Three protons and five neutrons in the 0g9/2 shell with a delta force: bounds on the lowest I = 19, T = 1 level

Three protons and five neutrons occupy one j = 9/2 orbit, a finite basis of 20 states, as in the simplest model of ⁸⁸Tc on a ⁸⁰Zr core. In MeV,
H = −2 n₀ − 2.06 n₁ − 0.48 n₂ − 0.9 n₃ − 0.25 n₄ − 0.73 n₅ − 0.15 n₆ − 0.8 n₇ − 0.08 n₈ − 1.45 n₉,
where n_J counts the pairs of angular momentum J = 0, …, 9 (isospin 1 for even J, 0 for odd). The pair energies are those of an attractive contact force whose spin-triplet strength is 2 times its singlet strength, scaled and rounded. Bound E, the lowest of the eight levels with total spin I = 19 and isospin T = 1.

Bounds are rounded outwards (lower ones down, upper ones up), and the certificate's collected terms down. Gaps and percentages come from the printed numbers.

⟨H⟩ depends only on the mean n_J ≥ 0, so minimizing it under any conditions that every state obeys bounds E from below. There are 8·7/2 = 28 pairs, so E ≥ 28·(−2.06) = −57.68. Written as a sum over pairs, T² fixes Y = n₀ + n₂ + n₄ + n₆ + n₈ at T(T + 1)/2 + 3·8·6/8 = 19. Likewise I² fixes X = 2 n₁ + 6 n₂ + 12 n₃ + 20 n₄ + 30 n₅ + 42 n₆ + 56 n₇ + 72 n₈ + 90 n₉ at I(I + 1) + 8·6·j(j + 1) = 380 + 1188 = 1568. These sum rules give −30.84, at n₀ = 305/36, n₈ = 379/36 and n₉ = 9.

The square of the rank-k multipole operator (k = 2, …, 9) can't be negative. Recoupled into pairs, it is G_k = 8 + 2 Σ R_k(J) n_J ≥ 0, with R_k(J) = −10(−1)^J{9/2 9/2 J; 9/2 9/2 k} (a 6j symbol). The isovector one (k ≥ 1) is G′_k = 24 + 2 (Σ_(J even) − 3 Σ_(J odd)) R_k(J) n_J ≥ 0. The SO(5) quasi-spin Casimir gives n₀ = [(8 − v)(18 − v)/4 + t(t + 1) − 2]/10 at seniority v and reduced isospin t. State counting allows (v, t) = (6, 1), (6, 0) and (8, 1), with n₀ = 3/5, 2/5 and 0, so n₀ ≤ 3/5.

Of these 18 inequalities the minimum violates eight. Each step imposes the violated one that raises the bound most. Only the closest runners-up are named, and bounds come from the unrounded minima.
1. Imposing n₀ ≤ 3/5 gives E ≥ −19.66, at n₀ = 3/5, n₁ ≈ 6.44, n₈ = 92/5 and n₉ ≈ 2.56. In its place, G₅ (which was −13) would give −23.51, G₃ (which was −14) would give −25.11 and G₇ (which was −9.4) would give −26.31.
2. G₃ = 8 − (6006 n₀ + 4550 n₁ + 2093 n₂ − 555 n₃ − 2429 n₄ − 2709 n₅ − 1120 n₆ + 1568 n₇ + 2940 n₈ − 1764 n₉)/3003 is −19.5 there. Imposing G₃ ≥ 0 gives E ≥ −18.84, at n₀ = 3/5, n₂ ≈ 7.286, n₆ ≈ 2.864, n₈ ≈ 8.250 and n₉ = 9. In its place, G′₂ (which was −24) would give −19.22, G′₄ (which was −16) would give −19.36 and G₅ (which was −6.8) would give −19.43.
3. G′₁ = 24 − (198 n₀ − 570 n₁ + 174 n₂ − 450 n₃ + 118 n₄ − 234 n₅ + 30 n₆ + 78 n₇ − 90 n₈ + 486 n₉)/99 is −27.6 there. Imposing G′₁ ≥ 0 gives E ≥ −18.55, at n₀ = 3/5, n₁ = 31/16, n₂ ≈ 2.92, n₆ ≈ 6.79, n₈ ≈ 8.69 and n₉ = 113/16. In its place, G′₃ (which was −5.1) would give −18.75.
4. G′₂ = 24 + (66 n₀ − 174 n₁ + 43 n₂ − 69 n₃ + n₄ + 57 n₅ − 32 n₆ + 96 n₇ − 12 n₈ − 108 n₉)/33 is −14.1 there. Imposing G′₂ ≥ 0 gives E ≥ −17.26, at n₀ = 3/5, n₁ ≈ 1.04, n₂ ≈ 2.98, n₄ ≈ 3.84, n₅ ≈ 1.31, n₈ ≈ 11.58 and n₉ ≈ 6.65. In its place, G₆ (which was −0.19) would give −18.55.
5. G₄ = 8 + (2574 n₀ + 1534 n₁ + 39 n₂ − 1041 n₃ − 1051 n₄ − 51 n₅ + 984 n₆ + 664 n₇ − 1116 n₈ + 324 n₉)/1287 is −1.0 there. Imposing G₄ ≥ 0 gives E ≥ −17.21, at n₀ = 3/5, n₁ ≈ 1.01, n₂ ≈ 3.12, n₄ ≈ 3.32, n₅ ≈ 1.36, n₆ ≈ 0.596, n₈ ≈ 11.37 and n₉ ≈ 6.63.
Now all 18 hold. For a certificate, subtract the conditions with rounded multipliers, collect terms, and give all 28 pairs the lowest coefficient:
H ≥ H − 1.394 (3/5 − n₀) − 0.1912 G₃ − 0.06831 G′₁ − 0.1331 G′₂ − 0.04849 G₄ − 1.086 (Y − 19) − 0.008138 (X − 1568)
≥ 25.8066 − 1.5362 n₀ − 1.5359 n₁ − 1.5365 n₂ − 1.0260 n₃ − 1.5365 n₄ − 1.5361 n₅ − 1.5365 n₆ − 1.5143 n₇ − 1.5364 n₈ − 1.5361 n₉
≥ 25.8066 − 28·1.5365 ≥ −17.22. The unrounded certificate, which isn't printed, proves the stronger −17.21.
Leaving out one group at a time, the linear program falls to −18.83 without seniority, to −18.80 without the G′_k, to −18.70 without the odd-rank G_k and to −17.26 without the even-rank G_k.

Trial states in this sector bound E from above. One of greatest G₂, with n_J ≈ 0.29, 0.33, 1.77, 0.61, 2.56, 0.93, 4.54, 2.04, 9.84, 5.08, gives E ≤ −14.46. The best I = 19, T = 1 vector in 19 determinants (9 ms), with n_J ≈ 0.49, 0.45, 1.42, 0.39, 2.32, 0.98, 5.18, 2.23, 9.59, 4.94, gives E ≤ −14.73. The best vector's excess of 2.49 MeV over −17.22 comes from the certificate's terms (multiplier times value in the unrounded state), led by 0.1331·7.23 for G′₂ (39%), 0.1912·2.47 for G₃ (19%), 0.06831·5.56 for G′₁ (15%), 0.04849·5.35 for G₄ (10%) and 0.5105·0.389 for n₃ (8%).

For O of the form a†a†a† (T1) or a†a†a (T2), the three-body terms of O†O + OO† ≥ 0 cancel, which leaves 49 matrix conditions on the n_J, of size ≤ 10. Step 5 violates 21, above all T2 at rank 5/2 and isospin 1/2. That one implies 20 n₀ + 19 n₁ + 19 n₂ − 4 n₃ + 12 n₄ − 5 n₅ + 31 n₆ + 119 n₇ − 27 n₈ − 23 n₉ ≥ 0, where step 5 has −317, and this cut alone gives −16.98. With all 49, a minimum (uncertified) has n_J ≈ 0.60, 0.70, 1.64, 0.19, 2.51, 0.77, 4.62, 1.96, 9.62, 5.38.
conditions | E ≥ | gap | time
sum rules | −30.84 | 814% | <1 ms
linear program | −17.21 | 125% | 3 ms
+ T1 | −16.85 | 107% | 20 ms
+ T2 | −15.63 | 45% | 60 ms
Gaps to the upper bound are shares of the 1.98 MeV spread of the pair energies. So −15.63 ≤ E ≤ −14.73 MeV, with the lower bound from the T2 row, whose own certificate isn't printed.

Nearby spins have these numbers of levels, two lower bounds and upper bound.
I | levels | linear program | + T1, T2 | E ≤
15 | 34 | −19.38 | −17.58 | −16.34
16 | 23 | −18.61 | −16.98 | −15.22
17 | 18 | −18.35 | −16.66 | −15.39
18 | 11 | −17.52 | −15.95 | −14.60
19 | 8 | −17.21 | −15.63 | −14.73
20 | 4 | −16.89 | −15.25 | −14.30
21 | 3 | −16.26 | −14.67 | −14.01
22 | 1 | −15.34 | −13.74 | −12.83
A further trial vector, of unrestricted spin, puts the lowest T = 1 level at or below −18.39. Run on all 24 possible spins, listed or not, the linear program leaves I ≤ 16 for it, the least bound among the rest being −18.35 at I = 17. Adding T1 and T2 leaves I ≤ 12, the least bound among the rest being −18.13 at I = 13.